Handy–Bessis bounds for a linear rotor in the potential −20 cos θ + 15 cos²θ − 50 cos⁴θ, with M = 0

A linear rigid rotor at an angle θ to a field has H = J² + V, with V = −20 cos θ + 15 cos²θ − 50 cos⁴θ, in units of its rotational constant. Its angular momentum about the field is M = 0, and J is not truncated. Bound the lowest level of this sector, E₀.

Bounds, including derived ones, are rounded outwards (lower ones down, upper ones up). Widths and widening factors come from the printed numbers, and keep two significant digits.

Let z = cos θ, with a prime for d/dz. The lowest state has no node, so μₜ = ∫zᵗψ dz are the moments of a positive measure. For a test function h, (H − E)h = R with
  R = (z² − 1)h″ + 2zh′ + (−50z⁴ + 15z² − 20z − E)h.
At E = E₀, ∫Rψ dz = 0. Taking h = zᵗ gives
  −50μₜ₊₄ + 15μₜ₊₂ − 20μₜ₊₁ + [t(t + 1) − E]μₜ − t(t − 1)μₜ₋₂ = 0
With μ₀ = 1, in terms of E, μ₁, μ₂ and μ₃,
  μ₄ = −0.02E − 0.4μ₁ + 0.3μ₂
  μ₅ = 0.04μ₁ − 0.02Eμ₁ − 0.4μ₂ + 0.3μ₃
  μ₆ = −0.04 − 0.006E − 0.12μ₁ + 0.21μ₂ − 0.02Eμ₂ − 0.4μ₃
  μ₇ = 0.008E + 0.052μ₁ − 0.006Eμ₁ − 0.24μ₂ + 0.33μ₃ − 0.02Eμ₃

Their Hankel matrix must be positive, also when weighted by 1 − z². For instance,
  μ₂μ₄ − μ₃² = −0.02Eμ₂ − 0.4μ₁μ₂ + 0.3μ₂² − μ₃² ≥ 0
Where that fails, some h has R > 0, which the integral above forbids at E₀. At E = −42,
  h = z⁴ − 2z³ + 1.5z² − 0.56z + 0.125
  h′ = 4z³ − 6z² + 3z − 0.56
  h″ = 12z² − 12z + 3
  R = −50z⁸ + 100z⁷ − 60z⁶ − 22z⁵ + 118.25z⁴ − 146.4z³ + 73.075z² − 15.14z + 2.25
R is positive for −1 < z < 1, with minimum 0.025 at z ≈ 0.818. As h > 0 too, the local energy E + R/h exceeds E, and E₀ > −42 (Barta).
At E = −37.9,
  h = z⁸ − 2z⁷ + z⁶ + 0.4z⁵ − 0.2z⁴ − 0.34z³ + 0.31z² − 0.109z + 0.0197
  h′ = 8z⁷ − 14z⁶ + 6z⁵ + 2z⁴ − 0.8z³ − 1.02z² + 0.62z − 0.109
  h″ = 56z⁶ − 84z⁵ + 30z⁴ + 8z³ − 2.4z² − 2.04z + 0.62
  R = −50z¹² + 100z¹¹ − 35z¹⁰ − 70z⁹ + 174.9z⁸ − 184.8z⁷ − 2.6z⁶ + 115.51z⁵ − 31.115z⁴ − 32.801z³ + 18.4845z² − 2.7031z + 0.12663
R is positive for −1 < z < 1, with minimum 8.9×10⁻⁴ at z ≈ 0.887. Also h > 0, so E₀ > −37.9.
At E = −30,
  h = −z⁴ + 2z² − 1.8z + 0.53
  h′ = −4z³ + 4z − 1.8
  h″ = −12z² + 4
  R = 50z⁸ − 115z⁶ + 110z⁵ − 46.5z⁴ − 67z³ + 127.95z² − 68.2z + 11.9
R is positive for −1 < z < 1, with minimum 0.010 at z ≈ 0.858. Here h changes sign at z ≈ 0.725. Kept only where h < 0, so that hR < 0, the test function is a trial state of energy below E, so E₀ < −30.
At E = −37.3,
  h = −z⁸ + z⁷ + 2z⁶ − 4.3z⁵ + 3.1z⁴ − 1.2z³ + 0.41z² − 0.173z + 0.0407
  h′ = −8z⁷ + 7z⁶ + 12z⁵ − 21.5z⁴ + 12.4z³ − 3.6z² + 0.82z − 0.173
  h″ = −56z⁶ + 42z⁵ + 60z⁴ − 86z³ + 37.2z² − 7.2z + 0.82
  R = 50z¹² − 50z¹¹ − 115z¹⁰ + 250z⁹ − 254.3z⁸ + 48.8z⁷ + 326.6z⁶ − 402.74z⁵ + 145.745z⁴ + 16.045z³ − 15.3765z² − 0.4129z + 0.69811
R is positive for −1 < z < 1, with minimum 3.6×10⁻⁴ at z ≈ 0.946. Here h changes sign at z ≈ 0.534, so E₀ < −37.3.
The table has the best bounds found as more moments are used, each with an exactly checked h. Diagonalization guides the search for E. The interval's width is relative to the first excitation energy in this sector, E₁ − E₀ ≈ 27.0.

moments up to | matrix size | E₀ | width | seconds
z⁴ | 3 | [−56, 12] | 2.5 | 0.04
z⁶ | 4 | [−46, −1] | 1.7 | 0.06
z⁸ | 5 | [−40.7, −31] | 0.36 | 0.05
z¹⁰ | 6 | [−38.5, −36.4] | 0.078 | 0.06
z¹² | 7 | [−37.79, −37.38] | 0.015 | 0.07
z¹⁴ | 8 | [−37.632, −37.559] | 0.0027 | 0.07
z¹⁶ | 9 | [−37.602, −37.590] | 4.4×10⁻⁴ | 0.1
z²⁰ | 11 | [−37.59608, −37.59589] | 7.0×10⁻⁶ | 0.1
z²⁴ | 13 | [−37.5959818, −37.5959798] | 7.4×10⁻⁸ | 0.2

With moments up to z¹²: leaving out the matrix weighted by 1 − z² widens the interval to [−79, −22], by a factor of 140.

Let E* be the lowest level for M = 1. With test functions (1 − z²)^(1/2) h,
  R = (z² − 1)h″ + 4zh′ + (−50z⁴ + 15z² − 20z + 2 − E)h
  −50μₜ₊₄ + 15μₜ₊₂ − 20μₜ₊₁ + [(t + 1)(t + 2) − E]μₜ − t(t − 1)μₜ₋₂ = 0
  μ₄ = 0.04 − 0.02E − 0.4μ₁ + 0.3μ₂
  μ₅ = 0.12μ₁ − 0.02Eμ₁ − 0.4μ₂ + 0.3μ₃
  μ₆ = −0.028 − 0.006E − 0.12μ₁ + 0.33μ₂ − 0.02Eμ₂ − 0.4μ₃
At E = −25,
  h = z⁶ − 2z⁵ + 1.6z⁴ − 0.7z³ + 0.3z² − 0.13z + 0.037
  h′ = 6z⁵ − 10z⁴ + 6.4z³ − 2.1z² + 0.6z − 0.13
  h″ = 30z⁴ − 40z³ + 19.2z² − 4.2z + 0.6
  R = −50z¹⁰ + 100z⁹ − 65z⁸ − 15z⁷ + 130z⁶ − 170z⁵ + 74.65z⁴ + 0.55z³ − 4.945z² − 0.57z + 0.399
R is positive for −1 < z < 1, with minimum 0.011 at z ≈ 0.788. Also h > 0, so E* > −25.
At E = −18,
  h = −z⁶ − 20z⁵ + 20z⁴ − 6z³ − 0.3z² − 1.1z + 0.6
  h′ = −6z⁵ − 100z⁴ + 80z³ − 18z² − 0.6z − 1.1
  h″ = −30z⁴ − 400z³ + 240z² − 36z − 0.6
  R = 50z¹⁰ + 1000z⁹ − 1015z⁸ + 20z⁷ + 641z⁶ − 1635z⁵ + 1075.5z⁴ + 161.5z³ − 218z² − 2.4z + 12.6
R is positive for −1 < z < 1, with minimum 0.028 at z ≈ 0.814. Here h changes sign at z ≈ 0.418, so E* < −18.
Moments up to z²⁴ put E* in [−21.5405167, −21.5405119], and E* − E₀ in [16.0554631, 16.0554699].